Beyond T2 with three-electron density matrices: 1,2,4-trioxolane (C₂H₄O₃), (6e, 6o)

The model geometry is C2, with these bond lengths in Å: C1–O1, C2–O1 1.41; C1–O3, C2–O2 1.40; O2–O3 1.42; C1–H1, C2–H4 1.09; C1–H2, C2–H3 1.10. Angles: C2–O1–C1 105°, O3–C1–O1 106°, H1–C1–O1 111°, H2–C1–O1 109°. Dihedrals: H1–C1–O1–C2 −130°, H2–C1–O1–C2 107°, C2–O1–C1–O3 about −14°. H is the Coulomb Hamiltonian of 6 electrons in the 6 natural orbitals of a ¹A CASSCF/def2-SVP solution, with 17 inner orbitals (9 a, 8 b) kept full. This finite model is defined by its integrals in double precision, and its lower bounds say nothing about the continuum.

Orbitals (C2 labels; main atomic weights):
1 (a): σ(C2–O2, C1–O3); O2/O3 2p 65%, C 2p 25%
2 (b): σ(C2–O2, C1–O3); O2/O3 2p 58%, C 2p 29%
3 (a): σ(O2–O3); O2/O3 2p 95%
4 (b): σ*(O2–O3); O2/O3 2p 84%, O2/O3 2s 11%
5 (b): σ*(C2–O2, C1–O3); C 2p 40%, O2/O3 2p 28%
6 (a): σ*(C2–O2, C1–O3); C 2p 41%, O2/O3 2p 21%, non-valence 13%

The determinant Φ with occupations |222000⟩ lies at −302.2817 hartree. E is H's lowest singlet eigenvalue, in millihartree (mEh) from there, and −E will be called the correlation energy. How much of the gap that the two-electron conditions leave do the four three-electron conditions close, and which of them matter?

Energy bounds are rounded outwards (lower ones down, upper ones up). The gaps and percentages that follow come from the printed numbers.

⟨H⟩ is linear in the one- and two-electron density matrices (the moments), so its minimum under conditions that every state obeys is a lower bound, here certified in interval arithmetic. The minimizing moments are called the optimum. With annihilators a, occupations n = a†a and their total N, ⟨B†B⟩ ≥ 0 for any linear combination B of monomials aa (D), a†a† (Q) or a†a (G). For aaa (T1) or a†aa (T2), the three-electron terms cancel in ⟨B†B + BB†⟩ ≥ 0. The moments are spin-invariant, and obey the sum rules ⟨X(N − 6)⟩ = ⟨XS_z⟩ = 0 for X = 1 or a†a.

Full CI (92 ¹A functions) gives a state Ψ with the leading weights |222000⟩ 0.950, |220200⟩ 0.023, |112011⟩ 0.0085, |121110⟩ 0.0040, |211101⟩ 0.0035, |202020⟩ 0.0029. Ψ proves E ≤ −100.0855 and is numerically exact, so a lower bound's gap to that is its own slack. With two-electron moments alone:
conditions | E ≥ | gap | gap over −E | seconds
DQG | −104.89 | 4.8045 | 4.8% | 0.1
DQG+T1 | −101.376 | 1.2905 | 1.3% | 0.2
DQG+T1+T2 | −100.330 | 0.2445 | 0.24% | 1.0

T1 and T2 each ask only that a sum of two squares be positive. With three-electron moments as further unknowns, each square can be held positive alone: ⟨B†B⟩ ≥ 0 for B of type aaa (D3) and a†a†a† (Q3), which add up to T1, and a†aa (E3) and a†a†a (F3), which add up to T2. The sum rules, now also with X = a†a†aa, tie the 20 electron triples to the 15 pairs. The unknowns grow from 201 to 1,571, and the new conditions are matrices of these sizes, by spatial symmetry.
operators | a | b
D3, Q3, spin 1/2 | 35 | 35
D3, Q3, spin 3/2 | 10 | 10
E3, F3, spin 1/2 | 108 | 108
E3, F3, spin 3/2 | 45 | 45

Each line below adds some of them to DQG+T1+T2. An eigenvalue is the least value of a condition's mean square over B with coefficients of norm 1, and the last column has those below −10⁻⁵ of the conditions left out, at the optimum found. That optimum is uncertified. Its three-electron moments do not enter ⟨H⟩ and need not be unique, so one violated inequality can sometimes be mended at no cost, even where the whole condition cannot.
added | E ≥ | gap over −E | share of the DQG+T1+T2 gap closed | seconds | eigenvalues
D3 and Q3 | −100.330 | 0.24% | 0% | 38 | E3 −0.0021, F3 −0.0022
E3 | −100.0918 | 0.0063% | 97% | 12 | Q3 −0.00015, F3 −0.00016
F3 | −100.0906 | 0.0051% | 98% | 14 | D3 −0.00023, E3 −0.00032
E3 and F3 | −100.0873 | 0.0018% | 99.3% | 23 | –
all four | −100.0873 | 0.0018% | 99.3% | 24 | –

With D3 and Q3, the optimum violates F3, for example on orbitals 2 [σ(C2–O2, C1–O3)], 3 [σ(O2–O3)] and 4 [σ*(O2–O3)]. Take B₁ = a†₂↑a†₄↑a₃↓ and B₂ = a†₂↑a†₃↑a₄↓.
rounded mean of | Ψ | optimum
B₁†B₁ = (1−n₂↑)n₃↓(1−n₄↑) = n₃↓ − n₂↑n₃↓ − n₃↓n₄↑ + n₂↑n₃↓n₄↑ | 0.00922 | 0.00911
B₂†B₂ = (1−n₂↑)(1−n₃↑)n₄↓ | 0.00035 | 0.00021
B₁†B₂ = −(1−n₂↑)a†₃↑a†₃↓a₄↓a₄↑ | 0.00171 | 0.00147
In the last column the cross term's size exceeds the Cauchy–Schwarz limit √(0.00911×0.00021) = 0.00138. For B = B₁ − 6B₂, ⟨B†B⟩ = 0.00911 + 36×0.00021 − 12×0.00147 = −0.00097, against 0.00130 in Ψ. T2 lets this pass, because the optimum's ⟨BB†⟩ is about 33, which makes up for it. Imposing this 2×2 block alone gains next to nothing.

The optima can be compared with Ψ. In this selection, n with no arrow counts both spins, and S is an orbital's spin.
rounded mean of | Ψ | all four | DQG+T1+T2 | DQG
n₁ | 1.978 | 1.978 | 1.978 | 1.976
n₂ | 1.976 | 1.976 | 1.976 | 1.975
n₃ | 1.944 | 1.944 | 1.944 | 1.941
n₄ | 0.056 | 0.056 | 0.056 | 0.059
n₅ | 0.023 | 0.023 | 0.024 | 0.026
n₆ | 0.022 | 0.022 | 0.022 | 0.024
a†₄↑a†₄↓a₃↓a₃↑ | −0.151 | −0.151 | −0.151 | −0.156
a†₅↑a†₅↓a₂↓a₂↑ | −0.054 | −0.054 | −0.054 | −0.058
a†₆↑a†₆↓a₁↓a₁↑ | −0.046 | −0.046 | −0.046 | −0.049
S₅·S₆ | −0.007 | −0.007 | −0.007 | −0.006
S₁·S₂ | −0.007 | −0.007 | −0.007 | −0.006

So −100.0873 ≤ E ≤ −100.0855. The three-electron conditions divide the gap by about 0.2445/0.0018 = 136, for 24 times the run time.